A quantum Hall bilayer at total filling 2/5 of bilayer graphene's N = 2 Landau level, with softened Coulomb repulsion

Spin-polarized electrons, half in each of two infinite planes, are confined to bilayer graphene's N = 2 Landau level, at total filling ν = 2/5, with no tunnelling. Lengths are in magnetic lengths ℓ, and energies in e²/ℓ. The Coulomb law is softened over a length 0.5. The pair potential is v(r) = 1/√(r² + 0.25), with transform v̂(k) = 2π exp(−0.5k)/k. The level's form factor is F = 1 − (1/2)x + (1/16)x², with x = k². Between the layers it is v_o = v(√(r² + d²)), for separations d = 0.5, 1 and 3. We bound ε, the least interaction energy per particle less the uniform mean field, in this projected model.

Bounds are rounded outwards: lower ones and their terms down, and upper ones (the trial states' energies) up. Gaps and percentages come from the printed numbers.

A particle has on average aₘ ≥ 0 partners of relative angular momentum m in its own layer, and bₘ ≥ 0 in the other. The guiding centres Rⱼ have three nonnegative structure factors s = ⟨|Σⱼσⱼ exp(ik·Rⱼ)|²⟩/N, averaged over angles. In s₊, σ = 1 and the mean density's peak is removed; in s₋, σ = ±1 by layer; and in sₓ, σ flips the layer. With [f] = ∫s f exp(−x/2) dx, x = k² and Laguerre's Lₘ(x),

aₘ = 2/5 − 2(−1)ᵐ + ([Lₘ]₊ + [Lₘ]₋)/2, bₘ = 2/5 + ([Lₘ]₊ − [Lₘ]₋)/2, [Lₘ]ₓ = (−1)ᵐ(2 − bₘ).

The last relation holds because swapping a pair's labels is, by the statistics, swapping its positions. Likewise aₘ = 0 for even m. With U_± = F²(v̂ ± v̂_o)/(8π), ε = ε₀ + ([U₊]₊ + [U₋]₋)/2, where ε₀ = −½∫(U₊ + U₋) exp(−x/2) dx = −0.28765, rounded down. Since s ≥ 0, any W ≤ U has [W] ≤ [U], and any Y ≥ 0 has [Y] ≥ 0. A certificate is a W whose moment the constraints bound from below. Interval arithmetic proves each inequality for all x > 0.

d = 0.5.
W₊ = 0.02812L₀ + 0.01423L₁ + 0.0077L₂ + 0.001535L₃ + 0.00163L₄ + 0.00035L₅ = 0.053565 − 0.042505x + 0.025585x²/2 − 0.011555x³/6 + 0.00338x⁴/24 − 0.00035x⁵/120 ≤ U₊
W₋ = 0.01286L₀ + 0.00773L₁ + 0.00454L₂ + 0.001535L₃ + 0.00112L₄ + 0.00033L₅ = 0.028115 − 0.027545x + 0.019165x²/2 − 0.009315x³/6 + 0.00277x⁴/24 − 0.00033x⁵/120 ≤ U₋
Y = 0.00001L₀ ≥ 0

x | 0.5 | 1.3 | 2.6 | 3.2 | 6.2 | 6.4 | 8.8 | 13.3
U₊ | 0.2712 | 0.0461 | 0.0018 | 0.0002 | 0.0042 | 0.0058 | 0.0611 | 0.4754
W₊ | 0.0353 | 0.0161 | 0.0018 | −0.0008 | 0.0042 | 0.0056 | 0.0484 | 0.4132
U₋ | 0.0198 | 0.0054 | 0.0003 | 0.00003 | 0.0011 | 0.0015 | 0.0182 | 0.1715
W₋ | 0.0166 | 0.0054 | −0.0011 | −0.0016 | 0.0010 | 0.0015 | 0.0168 | 0.1713
Y | 0.00001 | 0.00001 | 0.00001 | 0.00001 | 0.00001 | 0.00001 | 0.00001 | 0.00001

So [W₊]₊ + [W₋]₋ − [Y]ₓ = 0.0605 − 0.10713ν + 0.01527b₀ + 0.02196a₁ + 0.0065b₁ + 0.00316b₂ + 0.00307a₃ + 0.00051b₄ + 0.00068a₅ + 0.00002b₅, and ε ≥ −0.28765 + 0.00882 = −0.27883.

d = 1.
W₊ = 0.03656L₀ + 0.01955L₁ + 0.01051L₂ + 0.00364L₃ + 0.002355L₄ + 0.000605L₅ = 0.07322 − 0.063935x + 0.04161x²/2 − 0.01911x³/6 + 0.00538x⁴/24 − 0.000605x⁵/120 ≤ U₊
W₋ = 0.03033L₀ + 0.01872L₁ + 0.01049L₂ + 0.00364L₃ + 0.002165L₄ + 0.000605L₅ = 0.06595 − 0.062305x + 0.04045x²/2 − 0.01835x³/6 + 0.00519x⁴/24 − 0.000605x⁵/120 ≤ U₋
Y = 0.00001L₀ ≥ 0

x | 0.5 | 1.3 | 2.4 | 3.3 | 5.5 | 6.9 | 8.8 | 14
U₊ | 0.2395 | 0.0385 | 0.0026 | 0.0001 | 0.0008 | 0.0085 | 0.0460 | 0.4417
W₊ | 0.0461 | 0.0189 | 0.0026 | −0.0010 | 0.0008 | 0.0056 | 0.0295 | 0.4163
U₋ | 0.0515 | 0.0130 | 0.0012 | 0.00004 | 0.0005 | 0.0057 | 0.0333 | 0.3621
W₋ | 0.0395 | 0.0130 | −0.0026 | −0.0056 | −0.0012 | 0.0056 | 0.0305 | 0.3616
Y | 0.00001 | 0.00001 | 0.00001 | 0.00001 | 0.00001 | 0.00001 | 0.00001 | 0.00001

So [W₊]₊ + [W₋]₋ − [Y]ₓ = 0.09128 − 0.14644ν + 0.00624b₀ + 0.03827a₁ + 0.00083b₁ + 0.00002b₂ + 0.00728a₃ + 0.00019b₄ + 0.00121a₅, and ε ≥ −0.28765 + 0.01635 = −0.27130.

d = 3.
W₊ = 0.057025L₀ + 0.033665L₁ + 0.01868L₂ + 0.00795L₃ + 0.004155L₄ + 0.001335L₅ = 0.12281 − 0.11817x + 0.08081x²/2 − 0.03792x³/6 + 0.01083x⁴/24 − 0.001335x⁵/120 ≤ U₊
W₋ = 0.055705L₀ + 0.033435L₁ + 0.01869L₂ + 0.00796L₃ + 0.004145L₄ + 0.001315L₅ = 0.12125 − 0.11785x + 0.08059x²/2 − 0.03769x³/6 + 0.01072x⁴/24 − 0.001315x⁵/120 ≤ U₋
Y = 0.00002L₀ − 0.00001L₁ + 0.00001L₂ − 0.00001L₃ + 0.00001L₄ − 0.00001L₅ = 0.00001 + 0.00003x − 0.00006x²/2 + 0.00007x³/6 − 0.00004x⁴/24 + 0.00001x⁵/120 ≥ 0

x | 0.5 | 1 | 1.5 | 1.6 | 2.5 | 4 | 5.6 | 5.7
U₊ | 0.1697 | 0.0518 | 0.0176 | 0.0142 | 0.0014 | 0 | 0.0008 | 0.0010
W₊ | 0.0731 | 0.0392 | 0.0173 | 0.0141 | −0.0023 | −0.0037 | 0.0008 | 0.0010
U₋ | 0.1214 | 0.0442 | 0.0161 | 0.0131 | 0.0014 | 0 | 0.0008 | 0.0010
W₋ | 0.0716 | 0.0378 | 0.0161 | 0.0129 | −0.0033 | −0.0043 | 0.0007 | 0.0009
Y | 0.00002 | 0.00002 | 0.00002 | 0.00002 | 0.00002 | 0.0001 | 0.0001 | 0.0001

So [W₊]₊ + [W₋]₋ − [Y]ₓ = 0.14534 − 0.24562ν + 0.00134b₀ + 0.0671a₁ + 0.00024b₁ + 0.01591a₃ + 0.00002b₄ + 0.00265a₅ + 0.00003b₅, and ε ≥ −0.28765 + 0.02354 = −0.26411.

Upper bounds come from Hartree–Fock states. In a coherent one every electron is in the layers' even superposition, and in a staggered one each layer has its own shifted copy of the pattern.

State | d = 0.5 | d = 1 | d = 3
coherent uniform occupation | −0.1103 | −0.1029 | −0.0841
coherent stripes | −0.2357 (period 4.8) | −0.2219 (period 4.8) | −0.1833 (period 4.9)
coherent triangular Wigner crystal | −0.2477 | −0.2328 | −0.1921
coherent triangular crystal of 2-particle bubbles | −0.2424 | −0.2285 | −0.1890
coherent triangular crystal of 3-particle bubbles | −0.2262 | −0.2147 | −0.1793
coherent triangular crystal of 4-particle bubbles | −0.2048 | −0.1958 | −0.1661
staggered stripes | −0.2322 (period 8.8) | −0.2196 (period 6.9) | −0.2118 (period 5.6)
staggered triangular Wigner crystal | −0.2484 | −0.2468 | −0.2446
staggered square Wigner crystal | −0.2520 | −0.2483 | −0.2427
staggered square crystal of 2-particle bubbles | −0.2378 | −0.2242 | −0.1960

Optimized lower bounds follow, first from the pair constraints up to a given m, and last with one group of them left out.

Constraints | d = 0.5 | d = 1 | d = 3 | Time
s ≥ 0 alone | −0.2877 | −0.2877 | −0.2877 | –
m ≤ 1 | −0.2866 | −0.2858 | −0.2854 | 0.07 s
m ≤ 3 | −0.2807 | −0.2752 | −0.2716 | 0.1 s
m ≤ 5 | −0.2788 | −0.2713 | −0.2640 | 0.1 s
m ≤ 7 | −0.2788 | −0.2710 | −0.2625 | 0.1 s
m ≤ 11 | −0.2787 | −0.2709 | −0.2625 | 0.2 s
m ≤ 15 | −0.2785 | −0.2708 | −0.2622 | 0.3 s
m ≤ 19 | −0.2784 | −0.2708 | −0.2621 | 0.5 s
m ≤ 19 without the statistics' zeros | −0.2784 | −0.2709 | −0.2623 | –
m ≤ 18 without aₘ ≥ 0 | −0.2873 | −0.2873 | −0.2873 | –
m ≤ 19 without bₘ ≥ 0 | −0.2805 | −0.2722 | −0.2625 | –
m ≤ 19 without sₓ ≥ 0 | −0.2784 | −0.2708 | −0.2621 | –

With gaps relative to the best trial energy:
At d = 0.5, −0.2784 ≤ ε ≤ −0.2520 (10%).
At d = 1, −0.2708 ≤ ε ≤ −0.2483 (9.1%).
At d = 3, −0.2621 ≤ ε ≤ −0.2446 (7.2%).

The first amplitudes at the relaxations' optima are uncertified, and 0 means under 0.0005.

m | 0 | 1 | 2 | 3 | 4 | 5 | 6 | 7
pseudopotential Vₘ in a layer | 0.510 | 0.413 | 0.346 | 0.292 | 0.259 | 0.230 | 0.209 | 0.193
d = 0.5, Vₘ across | 0.475 | 0.391 | 0.331 | 0.285 | 0.253 | 0.227 | 0.207 | 0.191
d = 0.5, aₘ | 0 | 0 | 0 | 0 | 0 | 0 | 0 | 3.70
d = 0.5, bₘ | 0 | 0 | 0 | 2.78 | 0 | 0.91 | 0.51 | 0
d = 1, Vₘ across | 0.417 | 0.353 | 0.306 | 0.269 | 0.241 | 0.219 | 0.201 | 0.187
d = 1, aₘ | 0 | 0 | 0 | 0 | 0 | 0 | 0 | 2.19
d = 1, bₘ | 0 | 0 | 0 | 2.91 | 0 | 1.15 | 0 | 0
d = 3, Vₘ across | 0.255 | 0.234 | 0.216 | 0.201 | 0.189 | 0.178 | 0.169 | 0.161
d = 3, aₘ | 0 | 0 | 0 | 0 | 0 | 0 | 0 | 0.89
d = 3, bₘ | 0 | 0 | 0.79 | 2.37 | 0 | 0 | 0 | 0